A two-dimensional exciton near a dielectric interface

At the distance d = 1 begins a medium with 1/3 times the permittivity, so v = 1/r + 0.5/√(r² + 4). In excitonic units the relative motion in the continuum plane has H = −½∇² + V, with V = −v. Enclose E, the lowest level with angular momentum m = 0.

Bounds are rounded outwards (lower ones down, upper ones up), and coefficients so as to lower each tangent and raise the parabola. Gaps and percentages come from the printed numbers.

Near 0, v ≈ 1/r + 0.25, and far out v ≈ 1.5/r − 1/r³. Since V ≥ −1.5/r, the Coulomb level with no nodes, n = 1/2, gives E ≥ −1.5²/(2·0.5²) = −9/2. V is convex in 1/r, so it lies above its tangent at r = 0.25, −0.245 − 1.001/r. Hence E ≥ −0.245 − 1.001²/(2·0.5²) ≥ −2.25. V is concave in r², so it lies below the parabola −1.825 + 0.6063r² that touches at r = 0.95. Its frequency is ω = √1.2126, so E ≤ −1.825 + ω ≤ −0.723.

The positive function ψ = (r + 8)^(0.88) exp(−2.11r) has
  Hψ/ψ = V − 2.22605 + 1/r + 1.9118/(r + 8) + 0.0528/(r + 8)².
Interval arithmetic shows that this exceeds −2.26 everywhere, so by Barta's theorem E does too.
Some values, each from the unrounded v:
r | r·v | V | tangent | parabola | Hψ/ψ
0.01 | 1.00 | −100 | −100 | −1.82 | −2.24
0.05 | 1.01 | −20.2 | −20.3 | −1.82 | −2.24
0.1 | 1.02 | −10.2 | −10.3 | −1.82 | −2.24
0.2 | 1.05 | −5.25 | −5.25 | −1.80 | −2.24
0.4 | 1.10 | −2.75 | −2.75 | −1.73 | −2.24
0.5 | 1.12 | −2.24 | −2.25 | −1.67 | −2.24
0.7 | 1.17 | −1.66 | −1.68 | −1.53 | −2.24
1 | 1.22 | −1.22 | −1.25 | −1.22 | −2.24
2 | 1.35 | −0.677 | −0.746 | 0.600 | −2.21

Temple's E ≥ ⟨H⟩ − variance/(ρ − ⟨H⟩) needs a floor ρ under all but one level of m = 0. The tangent at r = 1.9, with n = 3/2, gives −0.0953 − 1.164²/(2·1.5²) ≥ −0.3964. That is used as ρ. The trial φ = (1 − 0.1r)exp(−1.9r) has Hφ = (−1.99 + 0.1805r)exp(−1.9r) + (V + 1/r)φ, so ⟨H⟩ ≈ 2.011 − 4.251 = −2.240, the first term being kinetic, with variance 2.23e-5. Subtracting 2.23e-5/1.84 gives E ≥ −2.241.

Lehmann's and Ritz's bounds from (1 + (α − 2)r)exp(−αr), with a geometric sequence of α chosen afresh in each row. The moments (uncertified) are Ritz's, and the variance is that of the mixture with the highest Temple bound. Gaps are relative to the binding at the best upper bound.
functions | first α | ratio | ⟨r⟩ | ⟨v⟩ | variance | lower | upper | gap/binding | seconds, given the α
1 | 1.9 | – | 0.498 | 4.25 | 2.2e-5 | −2.240252 | −2.240239 | 5.8e-6 | 0.02
2 | 1.7 | 1.2 | 0.497 | 4.26 | 2.8e-6 | −2.2402498 | −2.2402483 | 6.7e-7 | 0.02

So −2.2402498 ≤ E ≤ −2.2402483. Half of the variance comes from r < 1.4 with one function, and from r < 1.3 with 2. Relative to the binding energy, the earlier lower bounds fall short of the best upper one by 101% (Coulomb), 0.44% (tangent) and 0.88% (Barta).

Some low levels:
m, level | tangent | parabola | lower | upper
0, 1 | −2.25 | −0.723 | −2.2403 | −2.2402
1, 1 | −0.3964 | −0.248 | −0.3782 | −0.3781
0, 2 | −0.3964 | −0.1209 | −0.3614 | −0.3613
2, 1 | −0.1696 | −0.1209 | −0.1651 | −0.1650
1, 2 | −0.1696 | −0.0694 | −0.1542 | −0.1541
0, 3 | −0.1696 | −0.0446 | −0.1485 | −0.1484
So 2p lies at least 0.0167 below 2s, with which 1/r makes it degenerate. The first two s levels' upper bounds give binding energies in the ratio 6.2, against 9 for 1/r.